Two-sided bounds on the ionization energies of HGeP

HGeP is linear, in the order H–Ge–P along z. It has Ge–H = 1.53 Å and Ge–P = 2.01 Å. Ĥ is the Coulomb Hamiltonian of 10 electrons (38 more are frozen) in 9 orbitals: 10σ² 11σ² 12σ² 5π⁴ of Hartree–Fock (RHF) in cc-pVDZ, and the 4 virtual combinations closest to the STO-3G space. Its rounded integrals define a finite-basis problem, not the continuum one. Energies are in eV, with totals counted from E(RHF) = −2416.588 Eh. The Fock levels are 10σ −22.02 (54% on P), 11σ −17.35 (45% on Ge), 12σ −11.53 (61% on P), 5π −8.59 (58% on P), 6π 3.78 (58% on Ge), 13σ 4.66 (36% on P) and 14σ 17.41 (52% on Ge). Percentages are uncertified weights of orbitals on atoms and, below, of vectors in excitations i → a of the RHF determinant (only the largest are listed).

ψ is the lowest of 1436 ¹A₁ states (in C₂v). Bound the vertical ionization energies I₁ ≤ I₂ ≤ …, counted within each symmetry, to ²B₂ and ²A₁ states of HGeP⁺ in the same orbitals, with trial spaces of up to n + 1 holes and n particles (1h, 2h1p, …) and sharp floors under higher levels. Bounds are rounded outwards. Widths are taken from the printed bounds; other table entries, intermediate steps and diagnostics use unrounded values.

As exceptions, the intervals for I + ε and comparisons between bounds come from the printed numbers. In the tables, the Ritz value θ₁ is an upper bound, and so is rounded up.

A converged Temple bound fixes ψ's energy at −2.6923. Counted from there, Ritz values θ_j are upper bounds on I_j. Let W be the Gram matrix of their residuals, with W₁₁ = σ₁². Let β_m be level m + 1, rounded down after an untimed diagonalization and proved by a Cholesky factorization, so that I_(m+1) ≥ β_m. If θ_m < β_m, the eigenvalues of the m×m matrix θ_j δ_jk − W_jk/√((β_m − θ_j)(β_m − θ_k)) are lower bounds on I₁ to I_m (Lehmann; Temple for m = 1).

²B₂ has 2200 states, beginning with 90% 5π hole, 89% 5π² → 6π, 92% 5π² → 6π and 89% 5π² → 6π, and β₁ = 13.18, β₂ = 14.11 and β₃ = 14.83. The bare 5π hole has θ = 8.593 + 2.692, and 13% of its variance is from 2h1p terms; its largest part is 18% 5π³ → 6π². At 4h3p, θ₁ = 8.929, θ₂ = 13.260, W₁₁ = 4.586, W₂₂ = 3.050 and |W₁₂| = 0.01671. Temple gives I₁ ≥ 8.929 − 4.586/(13.18 − 8.929) ≈ 7.85. For m = 2 the diagonal is 8.929 − 4.586/5.181 = 8.04 and 13.260 − 3.050/0.850 = 9.67, and the coupling 0.01671/√(5.181×0.850) = 0.00796, so I₁ ≥ 8.04 and I₂ ≥ 9.67.
space | size | ms | θ₁ | σ₁ | I₁ ≥ (m = 1) | I₁ ≥ (m = 2) | I₁ ≥ (m = 3) | I₂ without β₁
1h | 1 | 6 | 11.29 | 8.09 | −23.22 | – | – | –
2h1p | 26 | 16 | 10.82 | 7.34 | −12.00 | – | – | ≤ 14.96
3h2p | 200 | 19 | 9.04 | 2.96 | 6.92 | – | – | ≤ 14.23
4h3p | 725 | 60 | 8.93 | 2.14 | 7.85 | 8.04 | 8.15 | [10.32, 13.27]
5h4p | 1475 | 540 | 8.837 | 0.612 | 8.750 | 8.765 | 8.774 | [12.59, 13.21]
6h5p | 2000 | 1600 | 8.832 | 0.285 | 8.812 | 8.816 | 8.817 | [13.173, 13.189]
At 4h3p, m = 3 is 1.4 times as tight as Temple.

²A₁ has 2308 states, beginning with 84% 12σ hole, 46% 12σ 5π → 6π, 83% 5π² → 13σ and 48% 5π² → 13σ, and β₁ = 14.98, β₂ = 15.17 and β₃ = 15.37. The bare 12σ hole has θ = 11.526 + 2.692, and 31% of its variance is from 2h1p terms; its largest part is 28% 12σ 5π² → 6π². At 3h2p, Temple gives I₁ ≥ 11.348 − 3.948²/(14.98 − 11.348) ≈ 7.05.
space | size | ms | θ₁ | σ₁ | I₁ ≥ (m = 1) | I₁ ≥ (m = 2) | I₁ ≥ (m = 3)
1h | 3 | 18 | 14.22 | 9.17 | −96.19 | – | –
2h1p | 37 | 18 | 12.93 | 7.07 | −11.40 | – | –
3h2p | 229 | 18 | 11.35 | 3.95 | 7.05 | – | –
4h3p | 767 | 72 | 11.07 | 2.25 | 9.76 | −351 | −27.97
5h4p | 1541 | 710 | 10.97 | 1.09 | 10.66 | 6.52 | 10.20
6h5p | 2079 | 1800 | 10.948 | 0.365 | 10.914 | 10.915 | 10.917
At 4h3p, m = 2 is 280 times looser than Temple.

The best bounds, including those from β, compare with Koopmans' theorem (ε is the Fock level, as rounded) as follows, for the distinct tabulated levels enclosed to within 2 eV:
state | largest part | I | width/I | Koopmans' −ε | I + ε
1 ²B₂ | 90% 5π hole | [8.817, 8.832] | 0.17% | 8.59 | [0.227, 0.242]
1 ²A₁ | 84% 12σ hole | [10.917, 10.948] | 0.28% | 11.53 | [−0.613, −0.582]
2 ²B₂ | 89% 5π² → 6π | [13.18, 13.189] | 0.068% | – | –